Zero-range trimers of three nucleons of total spin and isospin 1/2

Three nucleons of total spin and isospin 1/2 are at rest in the continuum, with orbital angular momentum L = 0. Units are MeV and fm, with ħ²/2m = 20.74. The spin-singlet and spin-triplet pairs have zero-range s-wave forces, which act only while the third particle's wave number q is below Λ = 1.7. The scattering length is a₁ = −5, −10, −23.7, ∞, 20 or 6 for the first, with a₂ = 5.4. Enclose the trimers' energies E = −B.

Bounds and ranges are rounded outwards (lower ends down, upper ends up), with λ and each entry of Schur's maximum rounded up. Percentage excesses come from the printed bounds.

Counting levels. Below the dimer threshold, the number of levels under −B equals the number of eigenvalues above 1 of the Skorniakov–Ter-Martirosian kernel K(q, q′) on 0 < q < Λ (Birman–Schwinger). With k = ħ²/2m, a pair ij and its spectator l have kinetic energy κp² + νq², where κ = kᵢ + kⱼ and ν = kₗ + kᵢkⱼ/κ, and d(q) is the pair's inverse scattering amplitude. Passing a particle k from a pair κ to a pair κ′ contributes w/(π sin φ) times the Legendre function Q₀(z) = artanh(1/z), where sin φ = k/√(κκ′) and w counts the spin-weighted exchanges:
spin-singlet has κ = 41.48 and ν = 31.11, so d₁(q) = √(0.75q² + 0.02411B) − 1/a₁;
spin-triplet has κ = 41.48 and ν = 31.11, so d₂(q) = √(0.75q² + 0.02411B) − 1/a₂;
w = 1/2 and sin φ ≈ 0.5000 give K₁₁ ≈ 0.3183 Q₀[(41.48q² + 41.48q′² + B)/(41.48qq′)]/√(d₁(q) d₁(q′));
w = 3/2 and sin φ ≈ 0.5000 give K₁₂ ≈ 0.9549 Q₀[(41.48q² + 41.48q′² + B)/(41.48qq′)]/√(d₁(q) d₂(q′));
w = 1/2 and sin φ ≈ 0.5000 give K₂₂ ≈ 0.3183 Q₀[(41.48q² + 41.48q′² + B)/(41.48qq′)]/√(d₂(q) d₂(q′)).
K is symmetric. These decimals are rounded, and everything is calculated from the unrounded κ, ν and sin φ.

Scale invariance. At B = 1/a = 0 and without the cut-off, each block multiplies q^(is − 1/2) by 2w sinh(φs)/[s sin 2φ cosh(πs/2)]. At s = 0 these form the matrix [0.6046, 1.8138; 1.8138, 0.6046], whose top eigenvalue is at most λ = 2.419. It falls to 1 at s₀ ∈ [1.00623, 1.00624], so when every a is infinite there is an Efimov tower, with energy ratios tending to exp(2π/s₀) ≈ 515. Since Q₀ is positive and falls as B grows, Schur's test rules out levels below −B if d(q) ≥ λq√(ν/κ) for all q < Λ. Take a₁ = −23.7, where the threshold is at B ≈ 1.422. The worst q is Λ, so B ≤ max of κ(λΛ√(ν/κ) + 1/a)² − νΛ², that is of 424 and 493.

Sharper tests. A trace of K² or K⁴ below 1 also excludes levels. For two-sided bounds, K is interpolated at n Gauss points on each of about 5 panels (more at shallower depths). Analyticity bounds the error in the Hilbert–Schmidt norm by a δ ∝ 3⁻ⁿ, and no eigenvalue moves by more. For the lowest level:
test | B ≥ | B ≤ | its excess over the best lower bound | time
Schur's test | – | 493 | 7811% | <0.01 s
tr K² < 1 | – | 8.79 | 41% | 0.05 s
tr K⁴ < 1 | – | 6.51 | 4.5% | 0.06 s
n = 7, δ ≈ 0.061 | 4.0 | 8.0 | 28% | 0.1 s
n = 10, δ ≈ 0.0023 | 6.17 | 6.29 | 0.93% | 0.08 s
n = 14, δ ≈ 2.8×10⁻⁵ | 6.2311 | 6.2326 | 0.012% | 0.09 s
n = 19, δ ≈ 1.1×10⁻⁷ | 6.231826 | 6.231842 | 0.00026% | 0.1 s
At that level K's largest eigenvalues in size are about 1.000, −0.494, 0.172, −0.084 and 0.029; all but the 1 are slack in the traces. The leading eigenvector is 47% spin-singlet and 53% spin-triplet. As the depth below threshold shrinks, the three highest eigenvalues rise (uncertified; the trace runs over all, unrounded):
depth | first | second | third | tr K²
500 | 0.0379 | 0.00012 | 4.8×10⁻⁷ | 0.001796
50 | 0.3610 | 0.0182 | 0.00102 | 0.1632
5 | 0.9898 | 0.1677 | 0.0281 | 1.255
0.5 | 1.483 | 0.3908 | 0.0925 | 2.898
0.05 | 1.749 | 0.5215 | 0.1323 | 4.026
0.0005 | 1.904 | 0.5913 | 0.1523 | 4.724

The spectrum, with n = 19 (14 for the last column) and up to five levels. Depths are measured from the threshold.
a₁ | threshold B | depths of the levels | any other is shallower than
−5 | 1.422 | [3.364, 3.365] | 0.0001
−10 | 1.422 | [4.219, 4.220] | 0.0001
−23.7 | 1.422 | [4.809, 4.810] | 0.0001
∞ | 1.422 | [5.290, 5.291] | 0.0001
20 | 1.422 | [5.922, 5.923] | 0.0001
6 | 1.422 | [7.692, 7.693] | 0.0001